A Delsarte–Yudin test of an eigenspace embedding of the block graph of a Steiner system S(2, 3, 27) with all antipodes as a ground state of 1/r⁴ on S²⁵

N = 234 classical particles lie on the unit sphere in ℝ²⁶, and r is the chord between two. The energy E sums 1/r⁴ over all 27261 pairs, and E₀ is its minimum. The candidate is the vertices of the block graph of a Steiner system S(2, 3, 27), which is distance-regular with intersection array {36, 20; 1, 9}, projected on the eigenspace 9 of its adjacency matrix and normalized, together with their negatives.

Bounds are rounded outwards (lower ones down, upper ones up). Unlike other decimals, differences from a bound (also as percentages) use its printed value.

A vertex has 36, 80 others at graph distances 1, 2. The eigenvalue equation for the inner products t_i at distance i reads 36t₁ = 9, 1 + 15t₁ + 20t₂ = 9t₁, so they are 1/4, −1/8. Their squares sum to 9/2 over all vertices, which confirms the dimension 117/(9/2) = 26. The negatives repeat each count with the opposite sign.

With t = x·y = 1 − r²/2, a pair has f(t) = 1/(2 − 2t)². The zonal polynomials of S²⁵ are P₁ = t, P₂ = (26t² − 1)/25, P₃ = (28t³ − 3t)/25, P₄ = (280t⁴ − 56t² + 1)/225, … Decimals are calculated from unrounded values, and then rounded.
t | partners n | f | P₂ | P₃ | P₄
−1 | 1 | 1/16 | 1 | −1 | 1
−1/4 | 36 | 4/25 | 1/40 | 1/80 | −1/160
−1/8 | 80 | 16/81 | −19/800 | 41/3200 | 11/12800
1/8 | 80 | 16/49 | −19/800 | −41/3200 | 11/12800
1/4 | 36 | 4/9 | 1/40 | −1/80 | −1/160
So E/N = ½ Σ n f = 31.8737. The candidate's structure factors S_k = 1 + Σ n P_k are S₁ = 0, S₂ = 0, S₃ = 0, S₄ = 27/16, so it's a 3-design. Any configuration's S_k are sums of squares, and for h = Σ c_k P_k,
2E/N = 234c₀ − h(1) + Σ n (f − h) + Σ_(k≥1) c_k S_k.
A bound needs h ≤ f and c₁, c₂, … ≥ 0.

In an ideal 3-design, the 233 partners would have Σt = −1, Σt² = 8, Σt³ = −1. Gauss quadrature puts them at the roots of 207t² + 25t − 7, that is at −0.2539, 0.1332, with weights 82.74, 150.26. Let h touch f nearby. The divided differences of f at −1/4, −1/4, 1/7, 1/7 are
order 0: 4/25, 4/25, 49/144, 49/144
order 1: 32/125, 413/900, 343/432
order 2: 581/1125, 2303/2700
order 3: 2891/3375
Newton's products expand as
t + 1/4 = 1/4 + P₁
(t + 1/4)² = 21/208 + (1/2) P₁ + (25/26) P₂
(t + 1/4)²(t − 1/7) = 1/208 + (11/112) P₁ + (125/364) P₂ + (25/28) P₃
So h = 7567/27000 + (32311/54000) P₁ + (427/540) P₂ + (413/540) P₃. The slack f − h = (49/3375)(t + 1/4)²(t − 1/7)²(74 − 59t)/(1 − t)² is nonnegative on [−1, 1). Hence E₀/N ≥ (234c₀ − h(1))/2 = (234 × 7567/27000 − 2921/1200)/2, and
31.573 ≤ E₀/N ≤ 31.874.

These bounds differ by 0.301, which is 21% of the 1.41 saved over random positions. Of the slack, 59.0% comes from t = −1, 13.9% from t = −1/8, 0.8% from t = 1/8 and 26.3% from t = 1/4.

Lower degrees give 28.8 (degree 1, contacts at −0.004) and 30.1 (degree 2, contacts at −1, 0.03).